The spin of six strongly repelling electrons on a seven-site cluster with 14 bonds

The seven sites have one orbital each, and the 14 bonds are 1–2–…–7, 1–5, 1–7, 2–6, 3–6, 3–7, 4–6, 4–7 and 5–7. The Hamiltonian is H = −t Σ hᵢⱼ + U Σ nᵢ↑nᵢ↓, where hᵢⱼ = Σσ (c†ᵢσ cⱼσ + h.c.) hops along a bond. Here t = −1, so energies are in units of |t|.

This finite Hubbard model holds six electrons, and E(S) is its lowest energy with total spin S. Which spin does the ground state have at large U, and from which U on can that be proved?

Each U that suffices for the proof is rounded up, as are bounds marked ≤, and any U up to which a trial state wins is rounded down. Ratios and percentages come from the printed numbers.

The one-electron levels are −2.24698, −1.71710, −1.15678, −0.55496, 0.72872, 0.80194 and 4.14516. The fully polarized state fills the lowest six, for an energy of −4.1452 at any U. There is one hole, and the product of the matrix elements −t is positive around every loop, so Nagaoka's theorem puts that state among the lowest at U = ∞. Let T be the hopping, P project on states with no doubly occupied site, and Q = 1 − P. At U = ∞ only PTP is left.

S | multiplets in P | in Q | lowest of T | lowest of PTP
0 | 35 | 455 | −10.2417 | −3.46468
1 | 63 | 525 | −9.6399 | −3.81575
2 | 35 | 105 | −7.1941 | −3.96134
3 | 7 | 0 | −4.1452 | −4.14516

The septet wins at U = ∞, and since that state feels no repulsion, its energy E* ≈ −4.14516 is an upper bound at every U. For another spin, let γ be the height of PTP above E*, and κ the depth of T below E*, so that Q(H − E*)Q ≥ U − κ. With B = QTP, the Schur complement shows that this spin lies above E* once U > κ + ‖B(PTP − E*)⁻¹B†‖, and more crudely once U > κ + ‖B‖²/γ. For S = 2 the crude value is about 3.0489 + 17.178/0.18382. Keeping all of QHQ gives the exact U at which the spin passes E*. Each value is rounded up and verified (0.4 s in all), and covers every larger U.

S | κ | γ | ‖B‖² | U that suffices: crude | with the resolvent | with all of QHQ
0 | 6.0965 | 0.68048 | 27.376 | 46.4 | 26.3 | 19.1
1 | 5.4947 | 0.32941 | 24.054 | 78.6 | 32.1 | 25.6
2 | 3.0489 | 0.18382 | 17.178 | 96.5 | 35.6 | 31.5

So the ground state is a septet for every U ≥ 31.5. The crude test asks for 3.1 times that, and the resolvent for 1.13 times. Trial states show where full polarization fails. Moving the top electron to the lowest orbital with its spin reversed gains 3.0489, and costs U times the double occupancy Σ⟨nᵢ↑⟩⟨nᵢ↓⟩ = 2×0.7553×0.2716 + 2×0.5845×0.0538 + 2×0.7409×0.1746 ≈ 0.732. A Gutzwiller factor g on the doubly occupied amplitudes trades one for the other.

g | ⟨T⟩ − E* ≤ | double occupancy ≤ | beats E* for U <
1 | −3.0489 | 0.73189 | 4.16
0.7 | −2.8841 | 0.57221 | 5.04
0.5 | −2.4129 | 0.40563 | 5.94
0.3 | −1.3653 | 0.19723 | 6.92
0.2 | −0.5794 | 0.09845 | 5.88
0.1 | 0.3258 | 0.02658 | never

The best state with one reversed spin beats E* up to U = 31.4. The threshold for full polarization therefore lies between 31.4 and 31.5. The table's best Gutzwiller state gets to 22% of the latter. Uncertified values of E(S) − E*, for the spins that depend on U, are:

U | S = 0 | S = 1 | S = 2
1 | −4.865 | −4.459 | −2.367
2 | −3.865 | −3.590 | −1.867
5 | −1.987 | −1.888 | −0.970
10 | −0.708 | −0.753 | −0.423
20 | 0.035 | −0.118 | −0.114
50 | 0.436 | 0.170 | 0.073
100 | 0.560 | 0.251 | 0.132

Other electron numbers N < 7 go the same way.

N | E* | other S | κ | γ | ‖B‖² | U with the resolvent | with all of QHQ
2 | −3.9641 (S = 1) | 0 | 0.5299 | 0.3676 | 17.02 | 9.68 | 5.19
3 | −5.1209 (S = 3/2) | 1/2 | 1.0902 | 0.0838 | 18.85 | 44.1 | 39.5
4 | −5.6758 (S = 2) | 0 | 2.2524 | 0.3295 | 24.45 | 24.5 | 19.5
4 | the same | 1 | 1.6920 | 0.0839 | 19.64 | 70.4 | 65.7
5 | −5.5364 (S = 3/2) | 1/2 | 3.5485 | 0.1577 | 25.00 | 59.9 | 54.4
5 | the same | 5/2 | −0.5893 | 0.5893 | 0.00 | 0 | 0